Closed-form bounds for the olympicenyl radical in the Hubbard model

The molecule is C₁₉H₁₁, with the SMILES [CH]1C=Cc2ccc3ccc4cccc5cc1c2c3c45. Its 19 carbons, numbered in that order, have one π orbital each, and the 23 bonds are 1–2–…–19, 1–16, 4–17, 7–18, 10–19 and 14–19. The Hamiltonian is H = −t Σ hᵢⱼ + U Σ nᵢ↑nᵢ↓, where hᵢⱼ = Σσ (c†ᵢσ cⱼσ + h.c.) hops along a bond. Here t = 1 and U = 2, so energies are in units of t.

We bracket E₀, the lowest energy of this finite lattice model with 19 π electrons, from the bond graph and its spectrum. Working figures are rounded, while bounds come from interval arithmetic.

Bounds are rounded outwards (lower ones down, upper ones up), and working figures to the nearest. Gaps and percentages come from the printed bounds.

The graph is bipartite, with the 10 atoms 1, 3, 5, 7, 9, 11, 13, 15, 17 and 19 on one sublattice and nine on the other, so by Lieb's theorem the ground state has spin 1/2. Its adjacency matrix A has one zero eigenvalue, and the others are ±x, where y = x² solves y⁹ − 23y⁸ + 218y⁷ − 1116y⁶ + 3395y⁵ − 6355y⁴ + 7306y³ − 4962y² + 1800y − 264 = 0. So x = 2.5884, 2.1358, 1.9305, 1.5354, 1.4142, 1.1976, 1, 0.8842 and 0.6622. Dropping the repulsion gives E₀ ≥ −2Σx ≥ −26.697.

Langer and Mattis's bound splits H − 9.5 by spin, into two copies of Tσ + 0.5Σsᵢ(nᵢσ − ½), where Tσ is one spin's hopping and sᵢ = 2nᵢ,−σ − 1 = ±1 is conserved. With s the diagonal matrix of those signs, each is at least −½tr√(A² + 0.25 − 0.5(As + sA)). Changing sign on one sublattice reverses only the last term, so by concavity it can be dropped:
E₀ ≥ 9.5 − tr√(A² + 0.25) ≈ 9.5 − 2(2.6363 + 2.1935 + 1.9942 + 1.6148 + 1.5000 + 1.2978 + 1.1180 + 1.0158 + 0.8298) − 0.5 = −19.4004, and the certified bound is E₀ ≥ −19.401.

Counting closed walks avoids the eigenvalues. From tr A² = 46, Jensen's inequality gives E₀ ≥ 9.5 − 19√(46/19 + 0.25) ≥ −21.553. The graph has 23 bonds, 35 two-bond paths, 54 three-bond paths, eight three-armed stars and five 6-cycles, so tr A⁴ = 2×23 + 4×35 = 186 and tr A⁶ = 2×23 + 12×35 + 6×54 + 12×8 + 12×5 = 946. The Gauss rule with these moments of y = x² has nodes at the roots of 709y² − 4709y + 4460, 1.1443 and 5.4975, with weights 13.4273 and 5.5727. It can only overestimate √(y + 0.25), whose fourth derivative is negative, so E₀ ≥ −19.715, which recovers 85% of the 2.152 that Jensen lost.

For upper bounds, let the two spins fill the negative levels of −A with opposite staggered potentials ±Δ. At Δ = 0.2, with ω = √(x² + Δ²), each eigenvalue ±x contributes −x²/ω to the hopping energy and Δ/ω to the total staggered moment.

x | eigenvalues | ω | x²/ω | Δ/ω
2.5884 | 2 | 2.5961 | 2.5807 | 0.0770
2.1358 | 2 | 2.1451 | 2.1265 | 0.0932
1.9305 | 2 | 1.9408 | 1.9203 | 0.1031
1.5354 | 2 | 1.5484 | 1.5225 | 0.1292
1.4142 | 2 | 1.4283 | 1.4002 | 0.1400
1.1976 | 2 | 1.2142 | 1.1812 | 0.1647
1.0000 | 2 | 1.0198 | 0.9806 | 0.1961
0.8842 | 2 | 0.9065 | 0.8624 | 0.2206
0.6622 | 2 | 0.6917 | 0.6340 | 0.2891
0.0000 | 1 | 0.2000 | 0.0000 | 1.0000

The hopping energy is −26.4168, and the moment per atom is m = 0.20137. Each atom's double occupancy is (1 − mᵢ²)/4, and uneven moments only lower the total, so this spin-density wave's repulsion is at most 9.5(1 − m²) ≈ 9.1148, and E₀ ≤ −17.301. A self-consistent unrestricted determinant reaches −17.347, with |n↑ − n↓| = 0.41 (15), 0.29 (1, 13), 0.28 (3, 11), 0.20 (5, 9), 0.18 (2, 12), 0.17 (6, 8), 0.15 (14, 16), 0.14 (7), 0.12 (4, 10) and 0.11 (17, 18, 19) on the atoms in brackets.

A product of singlets puts the six-electron ground state on the hexagons {1, 2, 3, 4, 16, 17} and {7, 8, 9, 10, 18, 19} (at most −5.4094 each) and the two-electron one on 5–6, 12–13 and 14–15 (1 − √5 = −1.2361 each), and leaves one electron on atom 11. The other eight bonds average to zero, so E₀ ≤ −14.527.

With the unrestricted determinant, −19.401 ≤ E₀ ≤ −17.347, a gap of 12% of that state's binding energy from separate atoms. The ground state is also a trial state at any other U′, with energy E₀ + (U′ − 2)D, where D = Σ⟨nᵢ↑nᵢ↓⟩. Langer and Mattis's bound is −26.697 at U′ = 0 and −12.369 at U′ = 5.5, so (−12.369 + 17.347)/3.5 ≤ D ≤ (−17.347 + 26.697)/2. The mean double occupancy D/19 therefore lies between 0.074 and 0.247.